Quantum Max Cut on a graph with 10 vertices and 16 edges

On 10 qubits, hᵢⱼ = (1 − SWAPᵢⱼ)/2 projects on a singlet. Bound the top eigenvalue λ of Σ hᵢⱼ over the 16 edges 1–2, 1–4, 1–5, 2–3, 2–9, 3–4, 3–5, 4–5, 5–6, 6–7, 6–10, 7–8, 7–9, 8–9, 8–10, 9–10.

Bounds are rounded outwards (lower ones down, upper ones up). Percentages come from the printed bounds, and the share of λ that the matching achieves is rounded down.

Any state's score bounds λ from below. A maximum cut, {1,3,6,8,9} | {2,4,5,7,10}, misses 4–5, 8–9, and scores 14/2 as a product state. Singlets on the matching 1–5, 2–9, 3–4, 6–10, 7–8 leave 1/4 on the other edges, and score 5 + 11/4 = 7.75.

From above, a star of d edges has Σh ≤ (d+1)/2, so the positive parts of 2⟨h⟩ − 1 form a fractional matching. Its dual, yᵢ + yⱼ ≥ 1 with y = 1/2 on every vertex, gives λ ≤ (16 + 5)/2 = 10.5.

Squares of Hermitian operators are nonnegative, and expand by h² = h and {hᵢⱼ, hᵢₖ} = (hᵢⱼ + hᵢₖ − hⱼₖ)/2. Images are under the 8 symmetries generated by (7 10), (1 3) and (1 7)(2 6)(3 10)(4 8)(5 9).
  (8 − 3h₁,₂ − 5h₁,₄ − 4h₁,₅)² = 64 − 25.5h₁,₂ − 37.5h₁,₄ − 32h₁,₅ − 7.5h₂,₄ − 6h₂,₅ − 10h₄,₅, weight 4, 4 images
  (7 − 3(h₁,₂ + h₂,₃) − 4h₂,₉)² = 49 − 22.5(h₁,₂ + h₂,₃) − 28h₂,₉ − 4.5h₁,₃ − 6(h₁,₉ + h₃,₉), weight 7, 2 images
  (3 − 2(h₁,₄ + h₃,₄) − h₄,₅)² = 9 − 5(h₁,₄ + h₃,₄) − 3h₄,₅ − 2h₁,₃ − (h₁,₅ + h₃,₅), weight 8, 2 images
  (4 − 2(h₁,₅ + h₃,₅ + h₅,₆) − h₄,₅)² = 16 − 7(h₁,₅ + h₃,₅ + h₅,₆) − 4h₄,₅ − 2(h₁,₃ + h₁,₆ + h₃,₆) − (h₁,₄ + h₃,₄ + h₄,₆), weight 9, 2 images
  (3 − 2(h₁,₄ + h₁,₅ + h₄,₅))² = 9 − 6(h₁,₄ + h₁,₅ + h₄,₅), weight 10, 4 images
The weighted sum is ≥ 0, with constant 4×4×64 + 2×7×49 + 2×8×9 + 2×9×16 + 4×10×9 = 2502. Dropping non-edges, each coefficient of −h should reach 259:
  1–2, 2–3, 6–7, 6–10: 4×25.5 + 7×22.5 = 259.5
  1–4, 3–4, 7–8, 8–10: 4×37.5 + 8×5 + 9×1 + 10×6 = 259
  1–5, 3–5, 7–9, 9–10: 4×32 + 8×1 + 9×7 + 10×6 = 259
  2–9, 5–6: 7×28 + 9×7 = 259
  4–5, 8–9: 2×4×10 + 8×3 + 9×4 + 2×10×6 = 260
So λ ≤ 2502/259 < 9.6603.

Diagonalization certifies 9.19277 ≤ λ ≤ 9.19278. Measured from the lower end, the stars are 14% off and these squares 5.1%. At level k of a hierarchy, a semidefinite program finds the best sum of squares of degree-k polynomials in Paulis or swaps:
  Pauli level 1 (17 moments): λ ≤ 13.0001, 41% off
  swap level 1 (175 moments, 0.2 s): λ ≤ 9.2649, 0.78% off
  Pauli level 2 (175 moments, 0.1 s): λ ≤ 9.2039, 0.12% off
  swap level 1 plus products of two edges (459 moments, 0.5 s): λ ≤ 9.19278, <0.001% off

Uncertified ⟨h⟩ at swap level 1 (in brackets, the top eigenstate), for one edge of each symmetry class: 0.62 (0.61) on 1–2, 0.72 (0.74) on 1–4, 0.59 (0.58) on 1–5, 0.70 (0.68) on 2–9, 0.07 (0.05) on 4–5. The relaxation puts 4.027 on the 10 pairs within {1…5}, where a total spin ≥ 1/2 allows (5 − 1)(5 + 3)/8 = 4. That constraint with its symmetry images gives 9.2577, closing 10% of the gap.

Total spin 5 scores 0. For each lower total spin S, the top eigenvalue, and its bound from swap level 1 with ⟨hS²⟩ = S(S+1)⟨h⟩ imposed:
  S = 4, irrep [9,1], dimension 10 − 1 = 9: x/2 ≈ 2.971, where x⁴ − 13x³ + 55x² − 83x + 32 = 0; bound 3.042
  S = 3, irrep [8,2], dimension 45 − 10 = 35: 5.553; bound 5.735
  S = 2, irrep [7,3], dimension 120 − 45 = 75: 7.332; bound 7.602
  S = 1, irrep [6,4], dimension 210 − 120 = 90: 8.634; bound 8.820
  S = 0, irrep [5,5], dimension 252 − 210 = 42: 9.193; bound 9.259
Only S = 0 has a bound reaching λ.

By the printed squares alone, the matching achieves 7.75/9.6603 ≥ 80.2% of λ.